Ground-state phase diagram of the hard-core lattice gas on the centred rectangular lattice

The infinite centred rectangular lattice consists of the integer points (x, y) with x + y even, with metric R² = x² + 2y². Each site has an occupation n = 0 or 1, and H = Σ V nᵢnⱼ − Σ μ nᵢ, counting each pair once, with couplings labelled by symmetry class. No two particles may form a pair of class 1, 2, 3, 4 or 5.

class | R² | example | pairs per site
1 | 3 | (0,0) to (1,1) | 2
2 | 4 | (0,0) to (2,0) | 1
3 | 8 | (0,0) to (0,2) | 1
4 | 11 | (0,0) to (3,1) | 2
5 | 12 | (0,0) to (2,2) | 2
6 | 16 | (0,0) to (4,0) | 1
8 | 24 | (0,0) to (4,2) | 2
9 | 27 | (0,0) to (3,3) | 2

Bound the ground-state energy per site, E₀, for all real V₆, V₈, V₉ and μ.

With spatial averages θ = ⟨n⟩ and P = ⟨nᵢnⱼ⟩, the energy per site is E = −μθ + V₆P₆ + 2V₈P₈ + 2V₉P₉. An inequality that holds in every state of a small cluster can be averaged over all the cluster's symmetry images. That makes it a linear constraint on these moments in any configuration, periodic or not. Below, a, b, c, … are the values on a cluster's sites, in order, and brackets give the classes of their pairs.

On the right triangle a (0,0), b (4,0), c (0,2) [ac excluded; ab in class 6; bc in 8], the integer N = a−b+c has ⟨N⟩ = θ and ⟨N²⟩ = 3θ − 2P₆ − 2P₈, so N(N−1) ≥ 0 gives L₁ = θ − P₆ − P₈ ≥ 0.
On the 5-site cluster a (0,−2), b (4,−2), c (0,0), d (1,1), e (3,1) [ac, cd, ce, de excluded; ab in 6; ad, be in a further class 7, with R² = 19; bc in 8; bd in 9], L₂ = ⟨b(1−c)(1−d)(1−e) + ad(1−b) + b(1−a)(1−c)(1−d)⟩ = 2θ − P₆ − 2P₈ − 2P₉ ≥ 0.
On a (−1,−1), b (3,−1), c (−2,0), d (0,0), e (2,0), f (−1,1), g (1,1), k (3,1), l (0,2), m (2,2), add these lines, whose means follow the arrows:
  b − (a + c + d + e + f + g + k + l + m) → −8θ
  ce + fk − ab → P₆
  2cm + ak − bf → 2P₈
  2am → 2P₉
  al − bm → 0, in class 7
  ck − bc → 0, in a further class 9′, with R² = 27
Over 26 allowed states the least sum is −1, so L₃ = 1 − 8θ + P₆ + 2P₈ + 2P₉ ≥ 0.
On a (−1,−1), b (1,−1), c (−2,0), d (0,0), e (2,0), f (−1,1), g (1,1), k (−2,2), l (0,2), m (2,2), add:
  k + m − (a + b + c + d + e + f + g + l) → −6θ
  ce − 3km → −2P₆
  −(cm + ek) → −2P₈
  2(am + bk) → 4P₉
  al + bl − (ak + bm) → 0, in class 7
Over 23 allowed states the least sum is −1, so L₄ = 1 − 6θ − 2P₆ − 2P₈ + 4P₉ ≥ 0.
On a (−1,−1), b (1,−1), c (3,−1), d (−2,0), e (0,0), f (2,0), g (−1,1), k (1,1), l (3,1), m (0,2), o (2,2), add:
  a + c − (b + d + e + f + g + k + l + m + o) → −7θ
  df + gl − 3ac → −P₆
  2do − (al + cg) → 0, in class 8
  2(ao + cm) → 4P₉
  bm + bo − (am + co) → 0, in class 7
  dl − cd → 0, in class 9′
Over 29 allowed states the least sum is −1, so L₅ = 1 − 7θ − P₆ + 4P₉ ≥ 0.
On the sites of L₅, add:
  2c − (m + o) − 2(a + b + d + e + f + g + k + l) → −16θ
  2(df + gl) + ac → 5P₆
  4do + 2al − 2cg → 4P₈
  ao − 3cm → −2P₉
  am + bm + bo − 3co → 0, in class 7
  2dl − 2cd → 0, in class 9′
Over 29 allowed states the least sum is −2, so L₆ = 2 − 16θ + 5P₆ + 4P₈ − 2P₉ ≥ 0.
On a (−1,−1), b (1,−1), c (3,−1), d (−2,0), e (0,0), f (2,0), g (4,0), k (−1,1), l (1,1), m (3,1), o (0,2), p (2,2), add:
  a + c − (d + g) − 2(b + e + f + k + l + m) → −12θ
  2km + df + eg − ac → 3P₆
  −(am + ck + dp + go) → −4P₈
  −3(ap + co) → −6P₉
  dm + gk − (ag + cd) → 0, in class 9′
Over 36 allowed states the least sum is −2, so L₇ = 2 − 12θ + 3P₆ − 4P₈ − 6P₉ ≥ 0.

These, with the obvious P₆ ≥ 0, P₈ ≥ 0 and P₉ ≥ 0, enclose a polytope with 8 vertices. As E is linear, its least value at a vertex bounds E₀ from below.

vertex | k with Lₖ = 0 | θ | P₆ | P₈ | P₉ | E
I | 1, 2 | 0 | 0 | 0 | 0 | 0
II | 1, 2, 3, 4, 5, 6, 7 | 1/6 | 1/6 | 0 | 1/12 | (V₆ + V₉ − μ)/6
III | 3, 4, 5, 6, 7 | 1/7 | 0 | 1/14 | 0 | (V₈ − μ)/7
IV | 1, 4, 5 | 1/8 | 1/8 | 0 | 0 | (V₆ − μ)/8
V | 1, 2, 4, 7 | 1/8 | 0 | 1/8 | 0 | (2V₈ − μ)/8
VI | 3, 6 | 1/8 | 0 | 0 | 0 | −μ/8
VII | 2, 6, 7 | 1/9 | 0 | 0 | 1/9 | (2V₉ − μ)/9
VIII | 3, 5 | 2/15 | 1/15 | 0 | 0 | (V₆ − 2μ)/15

Periodic structures realize these:
I: the empty lattice.
II: particles only where 3x − y ≡ 0 mod 12 (6-site cell).
III: particles only where x + 2y ≡ 0 mod 7 (7-site cell).
IV: particles only where 2x + y ≡ 0 mod 8 (8-site cell).
V: particles only where x + 2y ≡ 0 mod 8 (8-site cell).
VI: particles only where 3x − y ≡ 0 mod 16 (8-site cell).
VII: particles only at (0,0), with periods (3,3), (3,−3) (9-site cell).
VIII: particles only where 3x + 5y ≡ 0, 3 mod 15 (15-site cell).

As all 8 are realized, the bound is always exact. A realized vertex is a ground state wherever no adjacent vertex (in brackets) is lower, for example:
VI: μ ≥ 0 (I), 4V₆ + 4V₉ ≥ μ (II), 8V₈ ≥ μ (III), 16V₉ + μ ≥ 0 (VII), 8V₆ ≥ μ (VIII).
VII: μ ≥ 2V₉ (I), 3V₆ ≥ V₉ + μ (II), 9V₈ ≥ 14V₉ + 2μ (III), 18V₈ ≥ 16V₉ + μ (V), 16V₉ + μ ≤ 0 (VI).
VIII: 3V₆ + 5V₉ ≥ μ (II), 15V₈ ≥ 7V₆ + μ (III), 7V₆ + μ ≥ 0 (IV), μ ≥ 8V₆ (VI).

The last table starts from the box in which each moment has its own range, and admits the Lₖ by cluster size. It counts the region's vertices and those that a structure realizes. The searches whose results were kept took 0.3 s, with candidate clusters and inequalities already listed.

inequalities | vertices | realized | relative volume
none | 16 | 1 | 45900
up to 3 sites | 8 | 1 | 7650
up to 5 sites | 6 | 1 | 2870
up to 10 sites | 9 | 6 | 1.43
up to 11 sites | 9 | 8 | 1.07
up to 12 sites | 8 | 8 | 1.00